Which solvable potential comes closest to the attractive Hellmann potential?

In the continuum in three dimensions, H = −½∇² + V(r) in atomic units, with V(r) = −(1 + 0.5e^(−2r))/r. With n radial nodes, bound the levels (n = 0, ℓ = 0), (n = 0, ℓ = 1), (n = 1, ℓ = 0) and (n = 1, ℓ = 1) by pointwise comparison with solvable potentials. Errors, in brackets, are relative to the binding energy.

Bounds are rounded outwards (lower ones down, upper ones up). Errors and the gap come from the printed numbers.

Let U be V plus the centrifugal term. If U − W ≥ c everywhere, min–max puts each level above c plus W's level, and U − W ≤ c puts it below. Each c is proved in interval arithmetic, for rounded parameters. Only some of the forms tried are listed. On each side the last is the best, leaving aside any that barely improves on a simpler one. Errors are measured from the middle of the node count's interval.

For n = 0, ℓ = 0, U = −(1 + 0.5e^(−2r))/r, and a validated node count gives −0.6644 < E < −0.6643.
- The Kratzer form, W = ½[s(s − 1)/r² − b/r], has the level ½[−b²/(2n + 2s)²]. With s = 0.88 and b = 2.2: W = −0.0528/r² − 1.1/r and U − W ≥ 0, tightest at r ≈ 0.32 and ∞. Adding ½[−(2.2/1.76)²] ≈ −0.7813 gives E ≥ −0.782 (18%).
- The Eckart form, W = ½[s(s − 1)α²/sinh²(αr) − bα coth(αr)], has the level ½[−b²/(2n + 2s)² − α²(n + s)²] if b > 2α(n + s)². With α = 0.63, s = 0.98 and b = 2.76: W = −0.00388962/sinh²(0.63r) − 0.8694 coth(0.63r) and U − W ≥ 0.4955, tightest at r ≈ 1.2. Adding ½[−(2.76/1.96)² − 0.6174²] ≈ −1.1821 gives E ≥ −0.687 (3.4%).
- The oscillator form, W = ½[s(s − 1)/r² + b²r²], has the level ½[b(4n + 2s + 1)]. With s = 1 and b = 0.324: W = 0.052488r² and U − W ≤ −0.7108, tightest at r ≈ 2.1. Adding ½[0.324·3] ≈ 0.4860 gives E ≤ −0.224 (66%).
- Coulomb, with s = 1 and b = 2.53: W = −1.265/r and U − W ≤ 0.2051, tightest at r ≈ 0.79. Adding ½[−(2.53/2)²] ≈ −0.8001 gives E ≤ −0.595 (10%).
- From above, the search found no gain from moving s away from 1 in the Coulomb and oscillator forms.
The gap is 14%. This is how far the two best curves lie from U:
r | 0.21 | 0.51 | 1 | 1.9 | 3.1
probability inside r | 2% | 15% | 47% | 85% | 98%
Eckart, below | 0.009 | 0.025 | 0.003 | 0.018 | 0.087
Coulomb, above | 0.508 | 0.039 | 0.008 | 0.072 | 0.120

For n = 0, ℓ = 1, U = −(1 + 0.5e^(−2r))/r + 1/r², and a validated node count gives −0.12667 < E < −0.12666.
- Kratzer, with s = 1.91 and b = 1.87: W = 0.86905/r² − 0.935/r and U − W ≥ −0.00812, tightest at r ≈ 3.9. Adding ½[−(1.87/3.82)²] ≈ −0.11982 gives E ≥ −0.1280 (1.1%).
- Oscillator, with s = 2 and b = 0.0656: W = 1/r² + 0.00215168r² and U − W ≤ −0.2439, tightest at r ≈ 6.1. Adding ½[0.0656·5] ≈ 0.1640 gives E ≤ −0.079 (38%).
- Coulomb, with s = 2 and b = 2: W = 1/r² − 1/r and U − W ≤ 0, tightest at r = ∞. Adding ½[−(2/4)²] ≈ −0.12500 gives E ≤ −0.1250 (1.3%).

For n = 1, ℓ = 0, U = −(1 + 0.5e^(−2r))/r, and a validated node count gives −0.14062 < E < −0.14061.
- Kratzer, with s = 0.78 and b = 2.03: W = −0.0858/r² − 1.015/r and U − W ≥ 0, tightest at r = ∞. Adding ½[−(2.03/3.56)²] ≈ −0.1626 gives E ≥ −0.163 (16%).
- Eckart, with α = 0.14, s = 0.92 and b = 2.35: W = −0.00072128/sinh²(0.14r) − 0.1645 coth(0.14r) and U − W ≥ 0.07337, tightest at r ≈ 5.2. Adding ½[−(2.35/3.84)² − 0.2688²] ≈ −0.22339 gives E ≥ −0.1501 (6.7%).
- Coulomb, with s = 1 and b = 2: W = −1/r and U − W ≤ 0, tightest at r = ∞. Adding ½[−(2/4)²] ≈ −0.1250 gives E ≤ −0.125 (11%).

For n = 1, ℓ = 1, U = −(1 + 0.5e^(−2r))/r + 1/r², and a validated node count gives −0.056095 < E < −0.056094.
- Kratzer, with s = 1.93 and b = 1.96: W = 0.89745/r² − 0.98/r and U − W ≥ −0.000976, tightest at r ≈ 10. Adding ½[−(1.96/5.86)²] ≈ −0.055935 gives E ≥ −0.05692 (1.5%).
- Oscillator, with s = 2 and b = 0.0108: W = 1/r² + 0.00005832r² and U − W ≤ −0.07328, tightest at r ≈ 21. Adding ½[0.0108·9] ≈ 0.04860 gives E ≤ −0.0246 (56%).
- Coulomb, with s = 2 and b = 2: W = 1/r² − 1/r and U − W ≤ 0, tightest at r = ∞. Adding ½[−(2/6)²] ≈ −0.055556 gives E ≤ −0.05555 (0.97%).

By these comparisons, the step from (n = 1, ℓ = 0) up to (n = 0, ℓ = 1) is between −0.003 and 0.026, which leaves their order open.